Testing the textbook uncertainty estimate for a three-term power-law potential in three dimensions

(a) A particle in three dimensions has H = −∇² + V with V = r²/4 + r − 6/r (ħ²/2m = 1). E₀ is its lowest energy. The kinetic energy here is at least (9/4)/⟨r²⟩. Let C be the minimum over s > 0 of F = 9/(4s²) + V(s). Prove or refute the claim E₀ ≥ C.
(b) As in (a), with V = 4r² + r − 6/r.
(c) As in (a), with V = 9r² + r − 6/r.

Bounds, including those on C, are rounded outwards (lower ones down, upper ones up). Gaps and percentages come from the rounded numbers as printed.

(a) The ground state has no node, so work among radial states. Here ∇²ψ = ψ″ + 2ψ′/r, with weight r².

Jensen's inequality would settle it if V were convex in r², but r and −6/r are concave in it. Here F = s²/4 + s − 6/s + 9/(4s²), and
  s²(F + 19/6) = s⁴/4 + s³ + 19s²/6 − 6s + 9/4 = (s − 2/3)²(s²/4 + 4s/3 + 55/18) + (16/9)(s − 17/24)² ≥ 0
while F(2/3) = 1/9 + 2/3 − 9 + 81/16 = −455/144 < −3.159. So C is at most that, and at least −19/6 > −3.167.

The state ψ = e^(−ar) has ⟨rⁿ⁺¹⟩/⟨rⁿ⟩ = (n + 3)/(2a), and kinetic energy a². So ⟨H⟩ = a² + 3/(4a²) + 3/(2a) − 6a, which has a minimum near a = 3.10, and a = 3 gives E₀ ≤ 9 + 1/12 + 1/2 − 18 = −101/12 < −8.416. That is less than C, so the claim is false.

A valid lower bound. For real W(r), integrating ‖ψ′ + Wψ‖² by parts gives H = A†A + U, with A = d/dr + W and U = V + div W − W², where div W = W′ + 2W/r (it is enough to treat ψ that vanish near r = 0). As A†A ≥ 0, E₀ ≥ inf U, and a number lies under U if the difference can be written with no negative term. With W = br + a, U = (1/4 − b²)r² + (1 − 2ab)r + 3b − a² + (2a − 6)/r, and inf U is largest near a = 3.00 and b = 0.201. For W = r/5 + 3,
  div W = 3/5 + 6/r and W² = r²/25 + 6r/5 + 9
  U = 21r²/100 − r/5 − 42/5
  U + 887/105 = 21r²/100 − r/5 + 1/21 = (21/100)(r − 10/21)² ≥ 0
so E₀ ≥ −887/105 > −8.448.

So −8.448 ≤ E₀ ≤ −8.416, a gap of 0.33% of the kinetic energy (9.62). Numerically (uncertified) E₀ ≈ −8.4322. On the same scale the lower bound misses it by 0.16%, and the upper by 0.17%. C ≈ −3.1620 lies above the numerical E₀ by 55% of that scale.

(b) Jensen's inequality would settle it if V were convex in r², but r and −6/r are concave in it. Here F = 4s² + s − 6/s + 9/(4s²), and
  s²(F + 7/4) = 4s⁴ + s³ + 7s²/4 − 6s + 9/4 = (s − 3/5)²(4s² + 29s/5 + 99/400) + (2809/400)(s − 147/265)² ≥ 0
while F(3/5) = 36/25 + 3/5 − 10 + 25/4 = −171/100 = −1.71. So C is at most that, and at least −7/4 = −1.75.

The state ψ = e^(−ar) has ⟨rⁿ⁺¹⟩/⟨rⁿ⟩ = (n + 3)/(2a), and kinetic energy a². So ⟨H⟩ = a² + 12/a² + 3/(2a) − 6a, which has a minimum near a = 3.38, and a = 7/2 gives E₀ ≤ 49/4 + 48/49 + 3/7 − 21 = −1439/196 < −7.341. That is less than C, so the claim is false.

A valid lower bound. With W = kr + b + a/r, U = (4 − k²)r² + (1 − 2bk)r − 2ak − b² + 3k + (−2ab + 2b − 6)/r + (a − a²)/r², and inf U is largest near a = 0.00716, b = 2.93 and k = 0.845. For W = 4r/5 + 59/20 + 1/(200r),
  div W = 12/5 + 59/(10r) + 1/(200r²) and W² = 16r²/25 + 118r/25 + 17421/2000 + 59/(2000r) + 1/(40000r²)
  U = 84r²/25 − 93r/25 − 12621/2000 − 259/(2000r) + 199/(40000r²)
  r²(U + 1893/250) = 84r⁴/25 − 93r³/25 + 2523r²/2000 − 259r/2000 + 199/40000 = (84/25)(r² − 31r/56 + 1/30)² + (11/1400)(r − 7/20)² + 67/240000 ≥ 0
so E₀ ≥ −1893/250 = −7.572.

So −7.572 ≤ E₀ ≤ −7.341, a gap of 2.1% of the kinetic energy (11.2). Numerically (uncertified) E₀ ≈ −7.4318. On the same scale the lower bound misses it by 1.3%, and the upper by 0.81%. C ≈ −1.7320 lies above the numerical E₀ by 51% of that scale.

(c) Jensen's inequality would settle it if V were convex in r², but r and −6/r are concave in it. Here F = 9s² + s − 6/s + 9/(4s²), and
  s²(F + 1/3) = 9s⁴ + s³ + s²/3 − 6s + 9/4 = (s − 1/2)²(9s² + 10s + 6) + (25/12)(s − 3/5)² ≥ 0
while F(1/2) = 9/4 + 1/2 − 12 + 9 = −1/4 = −0.25. So C is at most that, and at least −1/3 > −0.34.

The state ψ = e^(−ar) has ⟨rⁿ⁺¹⟩/⟨rⁿ⟩ = (n + 3)/(2a), and kinetic energy a². So ⟨H⟩ = a² + 27/a² + 3/(2a) − 6a, which has a minimum near a = 3.62, and a = 7/2 gives E₀ ≤ 49/4 + 108/49 + 3/7 − 21 = −1199/196 < −6.11. That is less than C, so the claim is false.

A valid lower bound. With W = kr + b + a/r, U = (9 − k²)r² + (1 − 2bk)r − 2ak − b² + 3k + (−2ab + 2b − 6)/r + (a − a²)/r², and inf U is largest near a = 0.0119, b = 2.88 and k = 1.50. For W = 3r/2 + 23/8 + 1/(80r),
  div W = 9/2 + 23/(4r) + 1/(80r²) and W² = 9r²/4 + 69r/8 + 2657/320 + 23/(320r) + 1/(6400r²)
  U = 27r²/4 − 61r/8 − 1217/320 − 103/(320r) + 79/(6400r²)
  r²(U + 98/15) = 27r⁴/4 − 61r³/8 + 2621r²/960 − 103r/320 + 79/6400 = (27/4)(r² − 61r/108 + 1/24)² + (1/144)(r − 3/10)² + r²/135 ≥ 0
so E₀ ≥ −98/15 > −6.54.

So −6.54 ≤ E₀ ≤ −6.11, a gap of 3.4% of the kinetic energy (12.7). Numerically (uncertified) E₀ ≈ −6.323. On the same scale the lower bound misses it by 1.7%, and the upper by 1.7%. C ≈ −0.265 lies above the numerical E₀ by 48% of that scale.